One electron on the bare nuclei of C₄H₈O (SMILES C=CCOC)

The 13 nuclei of C₄H₈O are fixed by this idealized Z-matrix, in bohr and degrees:
C1
C2 C1 2.55
C3 C2 2.8 C1 125
O4 C3 2.7 C2 107 C1 −125
C5 O4 2.7 C3 112 C2 180
H6 C1 2.05 C2 122 C3 0
H7 C1 2.05 C2 121 C3 180
H8 C2 2.05 C1 119 H6 180
H9 C3 2.05 C2 111 C1 −5
H10 C3 2.05 C2 109 C1 115
H11 C5 2.05 O4 108 C3 180
H12 C5 2.05 O4 111 C3 −60
H13 C5 2.05 O4 111 C3 60
One nonrelativistic electron in ℝ³ has H = −½Δ − Σ Zᵢ/rᵢ in atomic units. We enclose the deepest levels of this ion, C₄H₈O³⁹⁺.

Bounds are rounded outwards (lower ones down, upper ones up). Percentages come from the printed numbers.

Near a nucleus Z, the other 12 attract by Φ + U₁ + U₂ + …, where the multipole Uₗ has the angular mean square (Mₗrˡ)²/(2l+1), so M₁ is the field. Its 1s level should be near e = −Z²/2 − Φ. Distances are shown rounded, but all sums use them unrounded.
C1: Φ = 6/2.55 + 6/4.75 + 8/6.54 + 6/8.89 + 2×1/2.05 + 1/3.97 + 1/5.003 + 1/5.99 + 1/10.3 + 1/9.11 + 1/9.71 ≈ 7.420, so e ≈ −25.420. The fields, 0.92 from C2, 0.27 from C3, 0.24 from H6, 0.24 from H7 and 8 more, combine to M₁ = 1.30; M₂ = 0.454 and M₃ = 0.213.
C2: Φ = 6/2.55 + 6/2.8 + 8/4.42 + 6/6.88 + 1/4.03 + 1/4.01 + 1/2.05 + 1/4.02 + 1/3.97 + 1/8.28 + 2×1/7.54 ≈ 9.049, so e ≈ −27.049. The fields, 0.92 from C1, 0.77 from C3, 0.41 from O4, 0.24 from H8 and 8 more, combine to M₁ = 0.850; M₂ = 0.531 and M₃ = 0.245.
C3: Φ = 6/4.75 + 6/2.8 + 8/2.7 + 6/4.48 + 1/5.27 + 1/6.60 + 1/4.13 + 2×1/2.05 + 1/6.22 + 2×1/4.99 ≈ 9.830, so e ≈ −27.830. The fields, 1.1 from O4, 0.77 from C2, 0.30 from C5, 0.27 from C1 and 8 more, combine to M₁ = 1.04; M₂ = 0.366 and M₃ = 0.283.
O4: Φ = 6/6.54 + 6/4.42 + 2×6/2.7 + 1/7.23 + 1/8.16 + 1/4.97 + 1/3.91 + 3×1/3.93 + 1/3.86 ≈ 8.459, so e ≈ −40.459. The fields, 0.82 from C3, 0.82 from C5, 0.31 from C2, 0.14 from C1 and 8 more, combine to M₁ = 1.16; M₂ = 0.475 and M₃ = 0.194.
C5: Φ = 6/8.89 + 6/6.88 + 6/4.48 + 8/2.7 + 1/9.21 + 1/10.7 + 1/7.54 + 1/4.95 + 1/5.01 + 3×1/2.05 ≈ 8.050, so e ≈ −26.050. The fields, 1.1 from O4, 0.30 from C3, 0.24 from H11, 0.24 from H12 and 8 more, combine to M₁ = 1.41; M₂ = 0.365 and M₃ = 0.251.

Cutting space into disjoint balls and their exterior, with Neumann conditions, lowers every level. For a nucleus alone in a ball of radius d, the slopes of hydrogen's regular s and p solutions at Zd give floors, in units of Z²: O (d = 0.7) has its first two levels above −0.503×64 and −0.181×64; C (d = 0.9) has its first two levels above −0.504×36 and −0.183×36; H (d = 0.6) has no level under −2.557. In O4's ball the others attract by at most Σ Z/(distance − 0.7) ≈ 6/5.84 + 6/3.72 + 2×6/2 + 1/6.53 + 1/7.46 + 1/4.27 + 1/3.21 + 3×1/3.23 + 1/3.16, which rounds up to 10.8. The exterior's potential is harmonic, so it is lowest on some ball's surface. For each ball, here are that attraction, the floors under its first two levels, and the floor under the potential on its surface.
ball | others | first | second | surface
C1 | 10.3 | −28.5 | −16.9 | −17.0
C2 | 12.7 | −30.9 | −19.3 | −19.4
C3 | 14.0 | −32.2 | −20.6 | −20.7
O4 | 10.8 | −43.0 | −22.4 | −22.3
C5 | 11.4 | −29.6 | −18.0 | −18.1
H9 (the worst H) | 12.7 | −15.3 | – | −14.4
So at most 5 levels lie under ρ = −22.4, set by O4's second level, and the ground energy is at least −43, against −800 for the united atom.

With that count, Temple's lower bound lies about σ²/(−22.4 − e) under the energy of a trial function with variance σ². A plain 1s has σ² ≈ M₁²/Z² + 9M₂²/2Z⁴ + 45M₃²/Z⁶. The factor 1 + Σ Uₗ(1/(lZ²) + r/((l+1)Z)), over l ≤ L, cancels those multipoles and gains about 9M₁²/4Z⁴ + 15M₂²/2Z⁶ + 525M₃²/8Z⁸.
C1: σ² ≈ 1.30²/36 + 0.454²/288 + 0.213²/1037 ≈ 0.048, and with every remainder bounded it is at most 0.048, costing 0.048/3.02 = 0.016. Polarizing gains 0.0029 + 3.3×10⁻⁵ + 1.8×10⁻⁶, and leaves σ² ≤ 0.0012, 0.00017, 9.9×10⁻⁵ for L = 1, 2, 3.
C2: σ² ≈ 0.850²/36 + 0.531²/288 + 0.245²/1037 ≈ 0.021, and with every remainder bounded it is at most 0.022, costing 0.022/4.65 = 0.0047. Polarizing gains 0.0013 + 4.5×10⁻⁵ + 2.3×10⁻⁶, and leaves σ² ≤ 0.0012, 0.00010, 2.4×10⁻⁵ for L = 1, 2, 3.
C3: σ² ≈ 1.04²/36 + 0.366²/288 + 0.283²/1037 ≈ 0.031, and with every remainder bounded it is at most 0.032, costing 0.032/5.43 = 0.0059. Polarizing gains 0.0019 + 2.2×10⁻⁵ + 3.1×10⁻⁶, and leaves σ² ≤ 0.00066, 0.00016, 4.9×10⁻⁵ for L = 1, 2, 3.
O4: σ² ≈ 1.16²/64 + 0.475²/910 + 0.194²/5825 ≈ 0.021, and with every remainder bounded it is at most 0.022, costing 0.022/18.1 = 0.0012. Polarizing gains 0.00074 + 6.5×10⁻⁶ + 1.5×10⁻⁷, and leaves σ² ≤ 0.00027, 1.3×10⁻⁵, 4.5×10⁻⁶ for L = 1, 2, 3.
C5: σ² ≈ 1.41²/36 + 0.365²/288 + 0.251²/1037 ≈ 0.056, and with every remainder bounded it is at most 0.057, costing 0.057/3.65 = 0.016. Polarizing gains 0.0035 + 2.1×10⁻⁵ + 2.5×10⁻⁶, and leaves σ² ≤ 0.00098, 0.00023, 0.00014 for L = 1, 2, 3.

Lehmann's method treats the 5 functions together: if (H−λ)(H−ρ) is negative on the span of m of them, m levels lie between λ and ρ. Terms between sites are bounded by Cauchy–Schwarz. This and Ritz's upper bounds take 0.7 s of interval arithmetic. The table has each level's enclosure without polarization, its widths before rounding as L grows, and the best enclosure.
level | near | L=0 | widths at L=1, 2, 3 | best | width/Φ
1 | O4 | [−40.4602, −40.4589] | 1×10⁻⁵, 6×10⁻⁷, 2×10⁻⁷ | [−40.4596899, −40.4596896] | 4×10⁻⁶%
2 | C3 | [−27.8361, −27.8303] | 0.0001, 3×10⁻⁵, 9×10⁻⁶ | [−27.832247, −27.832237] | 0.0001%
3 | C2 | [−27.0534, −27.0487] | 0.0002, 2×10⁻⁵, 6×10⁻⁶ | [−27.050058, −27.050051] | 8×10⁻⁵%
4 | C5 | [−26.066, −26.050] | 0.0003, 6×10⁻⁵, 3×10⁻⁵ | [−26.05369, −26.05364] | 0.0006%
5 | C1 | [−25.436, −25.419] | 0.0004, 5×10⁻⁵, 3×10⁻⁵ | [−25.42269, −25.42265] | 0.0005%

The C levels spread over at least 2.40, from C3 up to C1. To more digits C5's e is in [−26.0501583, −26.0501582], so level 4 lies between 0.00348 and 0.00354 below it. The balls' −43 was 6.3% too low.